A Delsarte–Yudin test of the axes through the vectors with 4 nonzero entries ±1 in 9 dimensions as a ground state of 1/(r² + 1) on ℝP⁸

N = 1008 undirected axes in ℝ⁹ act as classical particles. Two at an angle θ have the distance r = sin θ. The energy E sums 1/(r² + 1) over all 507528 pairs, and E₀ is its minimum. The candidate is the axes through the vectors in ℝ⁹ with 4 entries ±1 and any others 0, normalized.

Bounds are rounded outwards (lower ones down, upper ones up). Unlike other decimals, differences from a bound (also as percentages) use its printed value.

A vector that shares j nonzero positions with a given one, i of them with the opposite sign, can be chosen in C(4, j) C(j, i) C(5, 4 − j) 2^(4 − j) ways, and the inner product is (j − 2i)/4. Opposite points share an axis, so the counts at ± each inner product are added and halved.

With t = cos²θ, a pair has f(t) = 1/(2 − t). The zonal polynomials of ℝP⁸ are P₁ = (9t − 1)/8, P₂ = (143t² − 66t + 3)/80, P₃ = (221t³ − 195t² + 39t − 1)/64, P₄ = (969t⁴ − 1292t³ + 510t² − 60t + 1)/128, P₅ = (37145t⁵ − 66861t⁴ + 40698t³ − 9690t² + 765t − 9)/2048, … Decimals are calculated from unrounded values, and then rounded.
t | partners n | f | P₁ | P₂ | P₃ | P₄ | P₅
0 | 283 | 1/2 | −1/8 | 3/80 | −1/64 | 1/128 | −9/2048
1/16 | 440 | 16/31 | −7/128 | −29/4096 | 2989/262144 | −0.0082692 | 0.0048399
1/4 | 244 | 4/7 | 5/32 | −73/1280 | 1/4096 | 377/32768 | −0.0060401
9/16 | 40 | 16/23 | 65/128 | 2847/20480 | −5851/262144 | −0.033763 | −0.0015520
So E/N = ½ Σ n f = 5348869/19964. The candidate's structure factors S_k = 1 + Σ n P_k are S₁ = 0, S₂ = 91/640, S₃ = 6241/8192, S₄ = 269807/262144, S₅ = 0.35005, so it's a 1-design. Any configuration's S_k are sums of squares, and for h = Σ c_k P_k,
2E/N = 1008c₀ − h(1) + Σ n (f − h) + Σ_(k≥1) c_k S_k.
A bound needs h ≤ f and c₁, c₂, … ≥ 0.

Interpolating f at its own 0, 1/16, 1/16, 1/4, 1/4, 9/16, 9/16 gives Newton coefficients 1/2, 8/31, 128/961, 512/6727, 2048/47089, 32768/1083047, 0.021047222, and h = 0.53252783 + 0.29137012 P₁ + 0.11844876 P₂ + 0.040326344 P₃ + 0.011950652 P₄ + 0.0029311227 P₅ + 0.00045350704 P₆. It proves E₀/N ≥ 267.8950, and misses the candidate by (c₂S₂ + c₃S₃ + c₄S₄ + c₅S₅ + c₆S₆)/2 ≈ 0.0307.

In an ideal 4-design, the 1007 partners would have Σt = 111, Σt² = 325/11, Σt³ = 1537/143, Σt⁴ = 641/143. Radau quadrature puts them at 0 and the roots of 3653t² − 2054t + 193, that is at 0, 0.1193, 0.443, with weights 384.9, 508.4, 113.7. Let h touch f nearby. The divided differences of f at 0, 1/5, 1/5, 2/5, 2/5 are
order 0: 1/2, 5/9, 5/9, 5/8, 5/8
order 1: 5/18, 25/81, 25/72, 25/64
order 2: 25/162, 125/648, 125/576
order 3: 125/1296, 625/5184
order 4: 625/10368
Newton's products expand as
t = 1/9 + (8/9) P₁
t(t − 1/5) = 4/495 + (136/585) P₁ + (80/143) P₂
t(t − 1/5)² = 128/32175 + (224/2925) P₁ + (656/2431) P₂ + (64/221) P₃
t(t − 1/5)²(t − 2/5) = 64/160875 + (4064/248625) P₁ + (3728/46189) P₂ + (512/3315) P₃ + (128/969) P₄
So h = 37009/69498 + (62545/214812) P₁ + 0.11722585 P₂ + (2000/53703) P₃ + (625/78489) P₄. The slack f − h = (625/10368)t(t − 1/5)²(t − 2/5)²/(2 − t) is nonnegative on [0, 1). Hence E₀/N ≥ (1008c₀ − h(1))/2 = (1008 × 37009/69498 − 71/72)/2, and
267.8964 ≤ E₀/N ≤ 267.9258.

These bounds differ by 0.0294, which is 15% of the 0.202 saved over random positions. Of the slack, 3.2% comes from t = 1/16, 0.2% from t = 1/4, 5.6% from t = 9/16, 28.5% from S₂, 48.5% from S₃ and 14.0% from S₄.

Lower degrees give 266.4 (degree 1, contacts at 0.11), 267.75 (degree 2, contacts at 0, 0.266) and 267.886 (degree 3, contacts at 0.048, 0.385).